Energy bounds for the spin-1 Heisenberg chain with bonds from the substitution A → AB, B → BABB

An infinite chain has spins Sₙ of length 1 (ħ = 1). A bond of type A adds Sₙ·Sₙ₊₁ to H, and one of type B adds 0.5 Sₙ·Sₙ₊₁. The letters are those of the infinite word that A → AB, B → BABB generates. Bound the ground-state energy per site, e.

Bounds are rounded outwards (lower ones down, upper ones up). Gaps come from the printed bounds.

The word begins ABBABBBABBABBABBBABBBABB. The letter counts transform by [[1, 1], [1, 3]], with leading eigenvalue 2 + √2, so A and B have frequencies (2 − √2)/2 and √2/2. Counting longer words in the substituted ones gives theirs likewise. Share each term equally among the windows of three spins that hold it. H is the sum of the windows' operators, so e is at least the mean of their lowest levels.

bonds | frequency | operator | lowest level
AB | (2 − √2)/2 | 0.5 S₁·S₂ + 0.25 S₂·S₃ | −(2 + √7)/4 ≈ −1.16144
BA | (2 − √2)/2 | 0.25 S₁·S₂ + 0.5 S₂·S₃ | −(2 + √7)/4 ≈ −1.16144
BB | −1 + √2 | 0.25 S₁·S₂ + 0.25 S₂·S₃ | −0.75

So e ≥ −0.9911.

On four spins equal shares give −1.0175. Shares may depend on the word, if they still add up along the chain. These optimized and rounded ones do better:

bonds | frequency | operator | lowest level
ABB | (2 − √2)/2 | 0.3 S₁·S₂ + 0.25 S₂·S₃ + 0.1 S₃·S₄ | −0.9898
BAB | (2 − √2)/2 | 0.15 S₁·S₂ + 0.4 S₂·S₃ + 0.15 S₃·S₄ | −1.0560
BBA | (2 − √2)/2 | 0.1 S₁·S₂ + 0.25 S₂·S₃ + 0.3 S₃·S₄ | −0.9898
BBB | (−4 + 3√2)/2 | 0.1 S₁·S₂ + 0.3 S₂·S₃ + 0.1 S₃·S₄ | −0.7585

So e ≥ −0.9812.

On five spins equal shares give −0.9618. These optimized and rounded ones do better:

bonds | frequency | operator | lowest level
ABBA | 3 − 2√2 | 0.1 S₁·S₂ + 0.1 S₂·S₃ + 0.1 S₃·S₄ + 0.1 S₄·S₅ | −0.5830
ABBB | (−4 + 3√2)/2 | 0.1 S₁·S₂ + 0.12 S₂·S₃ + 0.16 S₃·S₄ + 0.06 S₄·S₅ | −0.6393
BABB | (2 − √2)/2 | 0.14 S₁·S₂ + 0.4 S₂·S₃ + 0.18 S₃·S₄ + 0.08 S₄·S₅ | −1.1693
BBAB | (2 − √2)/2 | 0.08 S₁·S₂ + 0.18 S₂·S₃ + 0.4 S₃·S₄ + 0.14 S₄·S₅ | −1.1693
BBBA | (−4 + 3√2)/2 | 0.06 S₁·S₂ + 0.18 S₂·S₃ + 0.12 S₃·S₄ + 0.1 S₄·S₅ | −0.6714

So e ≥ −0.9441.

From above, cut the chain into blocks in symmetrized ground states, so that cut bonds average to zero. For example, open blocks have ground energies −2.000 for A, −1.000 for B, −3.229 for ABB, −3.000 for BAB and −2.323 for BBB. Optimized cuts give e ≤ −0.707 for blocks of up to 2 spins, −0.820 for 4, −0.850 for 6, −0.867 for 8 and −0.876 for 10. With up to six, the main blocks are BABBA (30% of the spins), ABBAB (21%) and BBABB (21%). After 5 substitutions A and B become blocks of 232 and 560 spins that tile the chain with the frequencies of A and B. On them, matrix-product states of bond dimension 16 have energies of at most −213.027 and −514.716, so the mean energy over the mean length gives e ≤ −0.919.

In the optimized lower bounds below, each window may pass to the next any operator on their common spins, which can beat the shares printed above. A gap is the distance to −0.919, as a fraction of |e| ≈ 0.919.

spins | words | equal shares | gap | optimized | gap | time
3 | 3 | −0.9911 | 7.8% | −0.9911 | 7.8% | 0.1 s
4 | 4 | −1.0175 | 11% | −0.980 | 6.6% | 0.2 s
5 | 5 | −0.9618 | 4.7% | −0.943 | 2.6% | 0.5 s
6 | 6 | −0.971 | 5.7% | −0.942 | 2.5% | 2 s

Hence −0.942 ≤ e ≤ −0.919. The lower bound comes from the optimized windows of six spins in this table, by a separate certificate that is not printed.